Which occupied and virtual blocks of T1 and T2 matter: 8 electrons in 7 orbitals of the cation [C+]1=NO1 with its C–O bond stretched to 1.70 Å

The cation CNO⁺ (SMILES [C+]1=NO1), with its C–O bond stretched from 1.32 to 1.70 Å. It lies in the xy plane. Bond lengths in Å: C–N, N–O 1.17. We keep 8 electrons in 7 localized RHF/cc-pVDZ orbitals, and freeze the other 12. Filled in the mean field: 1 = πz(C–N–O), 2 = sp(N), 3 = p(O), 4 = sp(C). Empty: 5 = pz(C), 6 = p(C), 7 = πz*(N–O).

H = Σ h_pq E_pq + ½ Σ (pq|rs)(E_pq E_rs − δ_qr E_ps), where E_pq = a_p†a_q + b_p†b_q, and a and b annihilate up and down electrons. Our bounds are for this finite model, defined by these rounded integrals, with h_pq = h_qp, (pq|rs) = (qp|rs) = (rs|pq) and all others zero. Repulsion integrals under 6 were replaced by their mean field. All energies are in millihartree.
h11 = −4210, h22 = −4045, h33 = −4136, h44 = −3391, h55 = −3369, h66 = −3393, h77 = −3900, h15 = 176, h17 = −21, h23 = 165, h24 = 24, h26 = 2, h34 = −34, h36 = −76, h46 = 128, h57 = −87
(11|11) = 548, (11|22) = 486, (11|33) = 524, (11|44) = 324, (11|55) = 398, (11|66) = 388, (11|77) = 565, (22|22) = 783, (22|33) = 364, (22|44) = 292, (22|55) = 367, (22|66) = 358, (22|77) = 524, (33|33) = 797, (33|44) = 281, (33|55) = 334, (33|66) = 371, (33|77) = 578, (44|44) = 678, (44|55) = 558, (44|66) = 568, (44|77) = 284, (55|55) = 576, (55|66) = 531, (55|77) = 361, (66|66) = 597, (66|77) = 358, (77|77) = 626
(12|12) = 27, (13|13) = 18, (14|14) = 8, (15|15) = 64, (16|16) = 7, (17|17) = 172, (25|25) = 12, (26|26) = 25, (27|27) = 46, (36|36) = 48, (37|37) = 22, (45|45) = 92, (46|46) = 93, (56|56) = 28, (57|57) = 32
(11|15) = −60, (11|26) = −9, (11|36) = 34, (11|46) = −25, (22|15) = −63, (22|17) = 147, (22|23) = 8, (22|26) = −72, (22|57) = −71, (33|15) = −80, (33|17) = −155, (33|26) = 8, (33|34) = −10, (33|36) = 114, (33|46) = −46, (33|57) = 61, (44|15) = 91, (44|17) = 26, (44|23) = −13, (44|26) = 44, (44|34) = 8, (44|36) = −65, (44|46) = 6, (44|57) = −13, (55|15) = 76, (55|17) = 39, (55|23) = −11, (55|24) = −6, (55|26) = 33, (55|36) = −46, (55|57) = −15, (66|15) = 63, (66|17) = 18, (66|23) = −14, (66|24) = −7, (66|26) = 46, (66|34) = 8, (66|36) = −53, (66|46) = −9, (66|57) = −7, (77|15) = −92, (77|17) = −21, (77|26) = −23, (77|34) = −7, (77|36) = 59, (77|46) = −23
(12|25) = −14, (12|27) = 34, (13|37) = −18, (14|45) = 26, (15|17) = 15, (15|26) = 22, (15|36) = −36, (16|56) = 9, (17|26) = −21, (17|36) = −50, (17|46) = 15, (17|57) = −72, (23|26) = −6, (23|36) = 6, (24|46) = 9, (25|27) = −20, (25|45) = −10, (26|36) = −9, (26|46) = −9, (26|57) = 11, (27|45) = 7, (34|36) = −7, (34|46) = −18, (35|37) = 7, (36|57) = 20

We want the energy E of the lowest singlet to within 7, using only some blocks of the three-index conditions. A block takes each factor from one class of the mean field's orbitals: occupied (o), {1,2,3,4}; virtual (v), {5,6,7}. The variational 2-RDM (two-electron reduced density matrix) lower bound, or bootstrap, is a semidefinite program. Its unknowns are the one- and two-body moments (expectation values), and it minimizes ⟨H⟩ under conditions that the true state meets. The moments that it finds, the minimizer, need not be those of any state. They can be taken real, and averaged over spin rotations and the changes of orbitals' signs that leave H unchanged. We start with the sum rules ⟨N⟩ = 8, ⟨E_pq N⟩ = 8⟨E_pq⟩ and ⟨S²⟩ = 0, and with ⟨O†O⟩ ≥ 0 for every O that removes two electrons (the P condition), adds two (Q) or moves one (G). At each step we try further conditions, shortlist them, and from that list keep the cheapest that meets the target, or else the cheapest that gains at least two thirds as much as the best. A new block can be a matrix of its own, or share one with other blocks, which adds the entries between them. If it joins the last matrix that we kept, we count only the rise in cost.

For orbital 1, say, α1 = a1†a1, β1 = b1†b1, α1′ = 1 − α1, n1 = E11, m1 = 2 − n1, S1 is its spin, and z1 and d1 project on zero and double occupation. A configuration lists the number of electrons in each orbital. The upper bound comes from a truncated configuration-interaction (CI) trial state, here CISD (up to two electrons moved from 2222000), at −19862.10. Its main configurations, with their weights rounded down, are 2222000 90.4%, 0222002 2.8%, 2220200 1.6%, 2220020 1.2%, 1212011 0.88%, 2212010 0.45%. We build several such states with the help of full CI, which is affordable here, and pick one with a small error. Full CI also guides the search, by showing how much is left to gain. Numbers are computed in floating point unless they are called proved. Proved bounds are rounded outwards. Unproved energies and gains can be off by 1 in their last digit, as we round them so that they add up. Working uses the printed numbers, an expectation value given without working uses the unrounded moments, and a 0 may be a small number rounded.

Step 1. P, Q and G give −19897.81, which leaves a gap of 35.71. We show a few of the moments, rounded, in units of 10⁻³. We mostly pick ones that differ a lot from the trial state's, or that a test below depends on.
moment | meaning | trial state | minimizer
d6 | p(C) doubly occupied | 14 | 29
m3 | holes in p(O) | 28 | 179
n7 | electrons in πz*(N–O) | 89 | 239
m4n5 | holes in sp(C) times electrons in pz(C) | 71 | 200
m4n6 | holes in sp(C) times electrons in p(C) | 51 | 145
S3·S6 | spin correlation of p(O) and p(C) | −12 | −38
E75 | an electron from pz(C) to πz*(N–O) | 29 | 115
Against the trial state, the minimizer changes the terms of H that move no electrons by +102.8. Among the others, it saves most on moving an electron from pz(C) to πz*(N–O) (−30.9), then an electron from sp(N) to p(O) (−22.4), then an electron from πz(C–N–O) to πz*(N–O) (−13.7).
With K = n5 + n6 + n7 electrons excited, ⟨K(K − 1)⟩/⟨K⟩ would be 1 for double excitations alone. It is 0.96 in the trial state and 1.75 in the minimizer, whose excitations come in larger bunches.

To find the numbered tests, we scan thousands of simple three-index inequalities at the minimizer, and pick a few that it breaks, favouring short ones with a large estimated gain.

Erdahl's T2 condition is ⟨O†O + OO†⟩ ≥ 0 for any sum O of products of a creator followed by two annihilators. The three-body terms cancel.
(1) This tests the spins and occupations of p(O), sp(C) and p(C) with the T2 operators u = b6†a3a6, v = b4†a3a4 and w = b6†a4a6, writing (u,v) for ⟨u†v + vu†⟩.
(u,u) = ⟨α3α6β6′ + α3′α6′β6⟩ = ⟨α6 − α3′α6 + α3′β6 − α6β6⟩ = 48 − 39 + 13 − 29 = −7, which is already impossible
(v,v) = ⟨α3α4β4′ + α3′α4′β4⟩ = ⟨β4′ + α3′α4′ − α3′β4′ − α4′β4′⟩ = 67 + 15 − 33 − 54 = −5, which is already impossible
(w,w) = ⟨α4α6β6′ + α4′α6′β6⟩ = ⟨α6 − α4′α6 + α4′β6 − α6β6⟩ = 48 − 33 + 39 − 29 = 25
(u,v) = ⟨−a4†b6†b4a6⟩ = 5
(u,w) = ⟨a4†a3α6 − a4†a3β6⟩ = 3 − (−1) = 4
(v,w) = ⟨a6†b4†b6a3⟩ = −4
For O = 3u − 2v − w, (O,O) = 9(−7) + 4(−5) + 25 − 12(5) − 6(4) + 4(−4) = −158, which is impossible. The trial state gives 14.6.

T1 is like T2, but for products of three annihilators.
(2) This tests the spins and occupations of sp(C), pz(C) and p(C) with the T1 operators u = a4b5a6, v = b4a5a6 and w = a1b4a6.
(u,u) = ⟨α4β5α6 + α4′β5′α6′⟩ = ⟨α4′ − α4′β5 − α4′α6 + β5α6⟩ = 67 − 54 − 33 + 16 = −4, which is already impossible
(v,v) = ⟨β4α5α6 + β4′α5′α6′⟩ = ⟨β4′ − β4′α5 − β4′α6 + α5α6⟩ = 67 − 54 − 39 + 21 = −5, which is already impossible
(w,w) = ⟨α1β4α6 + α1′β4′α6′⟩ = ⟨α6 + α1′β4′ − α1′α6 − β4′α6⟩ = 48 + 22 − 12 − 39 = 19
(u,v) = ⟨−a4†b5†b4a5⟩ = 8
(u,w) = ⟨a4†b5†b4a1⟩ = −5
(v,w) = ⟨a5†a1β4′ − a5†a1α6⟩ = 0 − (−3) = 3
For O = 2u − 2v + w, (O,O) = 4(−4) + 4(−5) + 19 − 8(8) + 4(−5) − 4(3) = −113, which is impossible. The trial state gives 14.2.

A condition's cost is its number of Lagrange multipliers: one for an equation or inequality, and r(r + 1)/2 for each spin block with r rows, which makes 3724 for P, Q and G. Its least eigenvalue is that of its matrix at the current minimizer, in the moments' units, with a row for each distinct product of operators. Its gain is the rise in the bound when we add it and solve again.
condition | cost | least eigenvalue | gain
T1 on ooo | 220 | 761 | 0.00
T1 on oov | 1347 | −11 | 1.80
T1 on ovv | 744 | −16 | 2.47
T1 on vvv | 37 | 785 | 0.00
T2 on o†oo | 2380 | −14 | 0.81
T2 on o†ov | 5832 | −12 | 1.77
T2 on o†vv | 744 | 767 | 0.00
T2 on v†oo | 1347 | 758 | 0.00
T2 on v†ov | 3294 | −14 | 2.69
T2 on v†vv | 423 | −6.9 | 0.35
We keep T1 on ovv, and the gap falls to 33.24.

Step 2.
moment | meaning | trial state | minimizer
m3 | holes in p(O) | 28 | 169
n7 | electrons in πz*(N–O) | 89 | 260
z1 | πz(C–N–O) empty | 33 | 45
m4n6 | holes in sp(C) times electrons in p(C) | 51 | 151
E75 | an electron from pz(C) to πz*(N–O) | 29 | 121
⟨K(K − 1)⟩/⟨K⟩ is 1.78, against 0.96 in the trial state.

(3) This tests the amplitude for moving a pair from sp(C) to pz(C) with the T1 operators u = a4b4a6, v = a3b3a6 and w = a5b5a6.
(u,u) = ⟨α4β4α6 + α4′β4′α6′⟩ = ⟨α6 + α4′β4′ − α4′α6 − β4′α6⟩ = 46 + 49 − 36 − 39 = 20
(v,v) = ⟨α3β3α6 + α3′β3′α6′⟩ = ⟨α6 + α3′β3′ − α3′α6 − β3′α6⟩ = 46 + 18 − 34 − 13 = 17
(w,w) = ⟨α5β5α6 + α5′β5′α6′⟩ = ⟨1 − α5 − β5 − α6 + α5β5 + α5α6 + β5α6⟩ = 1000 − 85 − 85 − 46 + 47 + 22 + 18 = 871
(u,v) = ⟨a4†b4†b3a3⟩ = 8
(u,w) = ⟨a5†b5†b4a4⟩ = −157
(v,w) = ⟨a5†b5†b3a3⟩ = 12
For O = 5u − 2v + w, (O,O) = 25(20) + 4(17) + 871 − 20(8) + 10(−157) − 4(12) = −339, which is impossible. The trial state gives 411.

(4) This tests the amplitude for moving an electron from πz(C–N–O) to pz(C) with the T2 operators u = b1†a1a7, v = b5†a1a7 and w = b7†a1a5.
(u,u) = ⟨α1β1′α7 + α1′β1α7′⟩ = ⟨α1′ − α1′β1′ − α1′α7 + β1′α7⟩ = 52 − 45 − 50 + 39 = −4, which is already impossible
(v,v) = ⟨α1β5′α7 + α1′β5α7′⟩ = ⟨α7 + α1′β5 − α1′α7 − β5α7⟩ = 130 + 30 − 50 − 47 = 63
(w,w) = ⟨α1α5β7′ + α1′α5′β7⟩ = ⟨α5 − α1′α5 + α1′β7 − α5β7⟩ = 85 − 28 + 39 − 47 = 49
(u,v) = ⟨b5†b1α1′ − b5†b1α7⟩ = −1 − 8 = −9
(u,w) = ⟨−a7†b7†b1a5⟩ = −5
(v,w) = ⟨−a7†b7†b5a5⟩ = −17
For O = 6u + v + w, (O,O) = 36(−4) + 63 + 49 + 12(−9) + 12(−5) + 2(−17) = −234, which is impossible. The trial state gives 89.

From here on we list a block on its own only if its least eigenvalue is negative, and among the six lowest for single blocks. We try only a few shared matrices: up to five that add a block to the last matrix that we kept and, from step 3, up to two that pair new blocks of the other type, T1 or T2. Where there are more to choose from, we compare their least eigenvalues, and favour low ones. We solve with 12 conditions, and list 8.
condition | cost | least eigenvalue | gain
T1 on oov | 1347 | −13 | 1.47
T2 on o†oo | 2380 | −4.7 | 0.04
T2 on o†ov | 5832 | −9.3 | 0.79
T2 on v†ov | 3294 | −12 | 1.71
T2 on v†vv | 423 | −4.6 | 0.11
T1 on ovv and ooo in one matrix | 988 | −18 | 3.31
T1 on ovv and oov in one matrix | 3291 | −20 | 5.48
T1 on ovv and vvv in one matrix | 337 | −0.50 | 0.03
We keep T1 on ovv and oov in one matrix, and the gap falls to 27.76.

Step 3.
moment | meaning | trial state | minimizer
m3 | holes in p(O) | 28 | 139
n7 | electrons in πz*(N–O) | 89 | 222
m4n6 | holes in sp(C) times electrons in p(C) | 51 | 128
S3·S6 | spin correlation of p(O) and p(C) | −12 | −32
E75 | an electron from pz(C) to πz*(N–O) | 29 | 98
⟨K(K − 1)⟩/⟨K⟩ is 1.76, against 0.96 in the trial state.

(5) This tests the amplitude for moving a pair from sp(C) to pz(C) with the T1 operators u = a4b4a6, v = a5b5a6 and w = a3a4b4.
(u,u) = ⟨α4β4α6 + α4′β4′α6′⟩ = ⟨α6 + α4′β4′ − α4′α6 − β4′α6⟩ = 43 + 46 − 31 − 33 = 25
(v,v) = ⟨α5β5α6 + α5′β5′α6′⟩ = ⟨1 − α5 − β5 − α6 + α5β5 + α5α6 + β5α6⟩ = 1000 − 73 − 73 − 43 + 44 + 16 + 13 = 884
(w,w) = ⟨α3α4β4 + α3′α4′β4′⟩ = ⟨1 − α3′ − α4′ − β4′ + α3′α4′ + α3′β4′ + α4′β4′⟩ = 1000 − 69 − 74 − 74 + 18 + 32 + 46 = 879
(u,v) = ⟨a5†b5†b4a4⟩ = −156
(u,w) = ⟨a6†a3 − a6†a3α4′ − a6†a3β4′⟩ = −62 − (−3) − (−6) = −53
(v,w) = 0
For O = 17u + 3v + w, (O,O) = 289(25) + 9(884) + 879 + 102(−156) + 34(−53) + 6(0) = −1654, which is impossible. The trial state gives 3324.

(6) This tests the spins and occupations of πz(C–N–O), p(O) and p(C) with the T2 operators u = b6†a3a6 and v = b1†a1a3.
(u,u) = ⟨α3α6β6′ + α3′α6′β6⟩ = ⟨α6 − α3′α6 + α3′β6 − α6β6⟩ = 43 − 30 + 9 − 25 = −3, which is already impossible
(v,v) = ⟨α1β1′α3 + α1′β1α3′⟩ = ⟨β1′ − α1′β1′ + α1′α3′ − β1′α3′⟩ = 50 − 43 + 7 − 9 = 5
(u,v) = ⟨a1†b6†b1a6⟩ = −4
For O = 3u + v, (O,O) = 9(−3) + 5 + 6(−4) = −46, which is impossible. The trial state gives 18.3.

We solve with 12 conditions, and list 7.
condition | cost | least eigenvalue | gain
T2 on o†ov | 5832 | −5.5 | 0.30
T2 on v†ov | 3294 | −5.8 | 0.39
T2 on v†vv | 423 | −0.67 | 0.01
T1 on ovv, oov and ooo in one matrix | 2020 | −16 | 4.25
T1 on ovv, oov and vvv in one matrix | 739 | −19 | 3.82
T2 on o†vv and v†ov in one matrix | 7062 | −12 | 1.51
T2 on o†ov and v†oo in one matrix | 12651 | −12 | 1.56
We keep T1 on ovv, oov and vvv in one matrix, and the gap falls to 23.94.

Step 4. The unit is now 10⁻⁴.
moment | meaning | trial state | minimizer
d6 | p(C) doubly occupied | 137 | 213
m3 | holes in p(O) | 280 | 1406
n7 | electrons in πz*(N–O) | 886 | 2177
S3·S6 | spin correlation of p(O) and p(C) | −124 | −338
E75 | an electron from pz(C) to πz*(N–O) | 289 | 1034
Against the trial state, the minimizer changes the terms of H that move no electrons by +83.3. Among the others, it saves most on moving an electron from pz(C) to πz*(N–O) (−25.3), then an electron from sp(N) to p(O) (−17.6), then an electron from πz(C–N–O) to πz*(N–O) (−11.2).
⟨K(K − 1)⟩/⟨K⟩ is 1.42, against 0.96 in the trial state.

(7) This tests a diagonal element of T2 on p(O) and p(C), with u = b6†a3a6.
(u,u) = ⟨α3α6β6′ + α3′α6′β6⟩ = ⟨α6 − α3′α6 + α3′β6 − α6β6⟩ = 414 − 287 + 62 − 213 = −24, which is impossible. The trial state gives 13.2.

We solve with 10 conditions, and list 5.
condition | cost | least eigenvalue | gain
T2 on o†ov | 5832 | −46 | 0.24
T2 on v†ov | 3294 | −31 | 0.13
T1 on ovv, oov, vvv and ooo in one matrix | 2184 | −107 | 2.78
T2 on o†ov and v†oo in one matrix | 12651 | −73 | 0.97
T2 on o†ov and v†ov in one matrix | 17766 | −65 | 0.93
We keep T1 on ovv, oov, vvv and ooo in one matrix, and the gap falls to 21.16.

Step 5. The unit is now 10⁻³.
moment | meaning | trial state | minimizer
m3 | holes in p(O) | 28 | 132
n5 | electrons in pz(C) | 49 | 140
n7 | electrons in πz*(N–O) | 89 | 219
E32 | an electron from sp(N) to p(O) | −10 | −67
E75 | an electron from pz(C) to πz*(N–O) | 29 | 103
⟨K(K − 1)⟩/⟨K⟩ is 1.38, against 0.96 in the trial state.

We solve with 8 conditions, and list 4.
condition | cost | least eigenvalue | gain
T2 on o†ov | 5832 | −2.2 | 0.05
T2 on v†ov | 3294 | −2.1 | 0.08
T2 on o†ov and v†vv in one matrix | 9279 | −4.6 | 0.51
T2 on o†oo and v†ov in one matrix | 11146 | −4.5 | 0.43
We keep T2 on o†ov and v†vv in one matrix, and the gap falls to 20.65.

Step 6.
moment | meaning | trial state | minimizer
m3 | holes in p(O) | 28 | 135
n5 | electrons in pz(C) | 49 | 142
n7 | electrons in πz*(N–O) | 89 | 222
E32 | an electron from sp(N) to p(O) | −10 | −69
E75 | an electron from pz(C) to πz*(N–O) | 29 | 105
⟨K(K − 1)⟩/⟨K⟩ is 1.38, against 0.96 in the trial state.

We solve with 8 conditions, and list 5.
condition | cost | least eigenvalue | gain
T2 on v†ov | 3294 | −0.99 | 0.02
T2 on o†ov, v†vv and o†oo in one matrix | 11620 | −2.5 | 0.59
T2 on o†ov, v†vv and o†vv in one matrix | 5856 | −1.1 | 0.15
T2 on o†ov, v†vv and v†oo in one matrix | 8277 | −4.0 | 1.54
T2 on o†ov, v†vv and v†ov in one matrix | 14202 | −3.8 | 0.88
We keep T2 on o†ov, v†vv and v†oo in one matrix, and the gap falls to 19.11.

Step 7.
moment | meaning | trial state | minimizer
m3 | holes in p(O) | 28 | 134
n5 | electrons in pz(C) | 49 | 140
n7 | electrons in πz*(N–O) | 89 | 218
E32 | an electron from sp(N) to p(O) | −10 | −66
E75 | an electron from pz(C) to πz*(N–O) | 29 | 102
Against the trial state, the minimizer changes the terms of H that move no electrons by +79.8. Among the others, it saves most on moving an electron from pz(C) to πz*(N–O) (−23.7), then an electron from sp(N) to p(O) (−16.5), then an electron from πz(C–N–O) to pz(C) (−11.6).
⟨K(K − 1)⟩/⟨K⟩ is 1.35, against 0.96 in the trial state.

We solve with 6 conditions, and list 4.
condition | cost | least eigenvalue | gain
T2 on v†ov | 3294 | −0.52 | 0.01
T2 on o†ov, v†vv, v†oo and o†oo in one matrix | 15124 | −3.1 | 1.99
T2 on o†ov, v†vv, v†oo and o†vv in one matrix | 7800 | −2.3 | 0.57
T2 on o†ov, v†vv, v†oo and v†ov in one matrix | 18306 | −4.2 | 2.74
We keep T2 on o†ov, v†vv, v†oo and o†oo in one matrix, and the gap falls to 17.12.

We stop here, at our limit of seven steps.

T2′ extends T2 by letting each of its two squares add its own single annihilators, on any of the same orbitals, to O.
These seven additions cost 39638, and fall short of the target. Leaving out each matrix in turn would lose 1.70 and 4.04. For comparison, P, Q and G would leave 21.16 with all of T1 at a cost of 6958, or 8.44 with all of T2′ at a cost of 74781.

For the conditions that we kept, the Lagrange multipliers write H as a constant plus terms with nonnegative expectation values (a sum-of-squares certificate, too long to print). Rounding them and the trial state, checking in exact arithmetic and rounding the result outwards proves −19879.22 ≤ E ≤ −19862.09.
Evaluating the certificate in the trial state shows where the remaining gap is, rounded so as to add up: 1.02 in P, 2.77 in Q, 7.98 in G, 2.11 in T1 on ovv, oov, vvv and ooo in one matrix and 3.24 in T2 on o†ov, v†vv, v†oo and o†oo in one matrix. Full CI gives −19868.04, so 5.94 of the gap is the trial state's own error.